First stop band for sound in a laminate of four layers

Longitudinal waves cross an infinite laminate of period 1, obeying −(p u′)′ = λ w u with λ = (2πν)². Its layers have thicknesses d = 0.2, 0.4, 0.2 and 0.2, moduli p = 20, 50, 50 and 50, and densities w = 5, 5, 2 and 1.5. Bound the frequencies ν₁ and ν₂ at the edges of the first gap.

Bounds are rounded outwards (lower ones down, upper ones up). Percentages come from the printed numbers, and those after “at least” are rounded down.

The edges are the two lowest antiperiodic eigenvalues λⱼ = 1/xⱼ, and by Hadamard's theorem the period's transfer matrix has (2 + tr T)/4 = Π(1 − λxⱼ). A layer with r = d/p, m = wd and φ² = λrm multiplies (u, pu′) by [[cos φ, r sin φ/φ], [−λm sin φ/φ, cos φ]]. The running product T is a power series with exact rational coefficients, shown here cut short and rounded:

through layer | r | m | T₁₁ | T₁₂ | T₂₁ | T₂₂
1 | 0.01 | 1 | 1 − 0.005λ + 4.1667×10⁻⁶λ² | 0.01 − 1.6667×10⁻⁵λ | −λ + 0.0016667λ² | 1 − 0.005λ + 4.1667×10⁻⁶λ²
2 | 0.008 | 2 | 1 − 0.021λ + 0.0000895λ² | 0.018 − 0.000158λ | −3λ + 0.025λ² | 1 − 0.033λ + 0.0001415λ²
3 | 0.004 | 0.4 | 1 − 0.0338λ + 0.00020961λ² | 0.022 − 0.00030547λ | −3.4λ + 0.035907λ² | 1 − 0.041λ + 0.00023313λ²
4 | 0.004 | 0.3 | 1 − 0.048λ + 0.00037629λ² | 0.026 − 0.00048347λ | −3.7λ + 0.048147λ² | 1 − 0.0482λ + 0.00035075λ²

The full, unrounded product has
(2 + tr T)/4 ≈ 1 − 0.02405 λ + 0.0001817600 λ² − 5.489663×10⁻⁷ λ³ + 8.884485×10⁻¹⁰ λ⁴ − 8.948782×10⁻¹³ λ⁵ + …

The xⱼ are the Green's operator's eigenvalues, all positive, and Newton's identities give its traces sₙ = Σ xⱼⁿ:
s₁ = Σr Σm/4 = 0.026×3.7/4 = 0.02405
s₂ ≈ 0.02405 s₁ − 0.0001817600 × 2 ≈ 0.0002148825
s₃ ≈ 0.02405 s₂ − 0.0001817600 s₁ + 5.489663×10⁻⁷ × 3 ≈ 2.443495×10⁻⁶
s₄ ≈ 0.02405 s₃ − 0.0001817600 s₂ + 5.489663×10⁻⁷ s₁ − 8.884485×10⁻¹⁰ × 4 ≈ 2.935786×10⁻⁸
s₅ ≈ 0.02405 s₄ − 0.0001817600 s₃ + 5.489663×10⁻⁷ s₂ − 8.884485×10⁻¹⁰ s₁ + 8.948782×10⁻¹³ × 5 ≈ 3.629973×10⁻¹⁰

Since x₁ ≤ s₁, ν₁ ≥ 1.02 (Lyapunov, Krein). The ratio sₙ/sₙ₋₁ bounds x₁ from below, being a weighted mean of the xⱼ. Likewise the roots of (s₃ − xs₂)(s₅ − xs₄) = (s₄ − xs₃)² are Ritz values, and bound x₁ and x₂ from below. From these s₂ to s₅, x² − 0.0185482x + 7.42939×10⁻⁵ ≈ 0, so x₁ ≥ 0.012696 and x₂ ≥ 0.00585. Each leaves less of s₅ for the other: x₁⁵ + x₂⁵ ≤ s₅, with x₂ ≤ x₁, gives x₁ ≤ 0.012893 and x₂ ≤ 0.00802. The exact traces confirm all four. Without rounding, in terms of ν = 1/(2π√x), and ending at other traces, against a true gap of about 0.5083 (uncertified, from the roots of 2 + tr T):

last trace | ν₁ | ν₂ | share of the gap proved
1 | ≥ 1.02 | ≥ 1.45 | none
2 | [1.31, 1.69] | ≥ 1.56 | none
3 | [1.37, 1.50] | ≥ 1.59 | 17.7%
4 | [1.391, 1.443] | [1.65, 3.39] | 40.7%
5 | [1.401, 1.413] | [1.77, 2.09] | 70.2%
6 | [1.4049, 1.4060] | [1.880, 1.937] | 93.3%
7 | [1.405264, 1.405352] | [1.9080, 1.9169] | 98.9%
8 | [1.4052935, 1.4053007] | [1.9127, 1.9141] | 99.8%
9 | [1.4052959, 1.4052966] | [1.91343, 1.91365] | 99.97%

Nine traces take 25 ms and forbid 1.4052966 < ν < 1.91343, a band 31% as wide as its central frequency. By their upper bounds, the two edges supply at least 53% and 28% of s₁, and 86% and 13% of s₃. The travel time is Σ√(rm) ≈ 0.100 + 0.126 + 0.0400 + 0.0346, so Bragg's condition gives ν ≈ 1.66, inside the gap.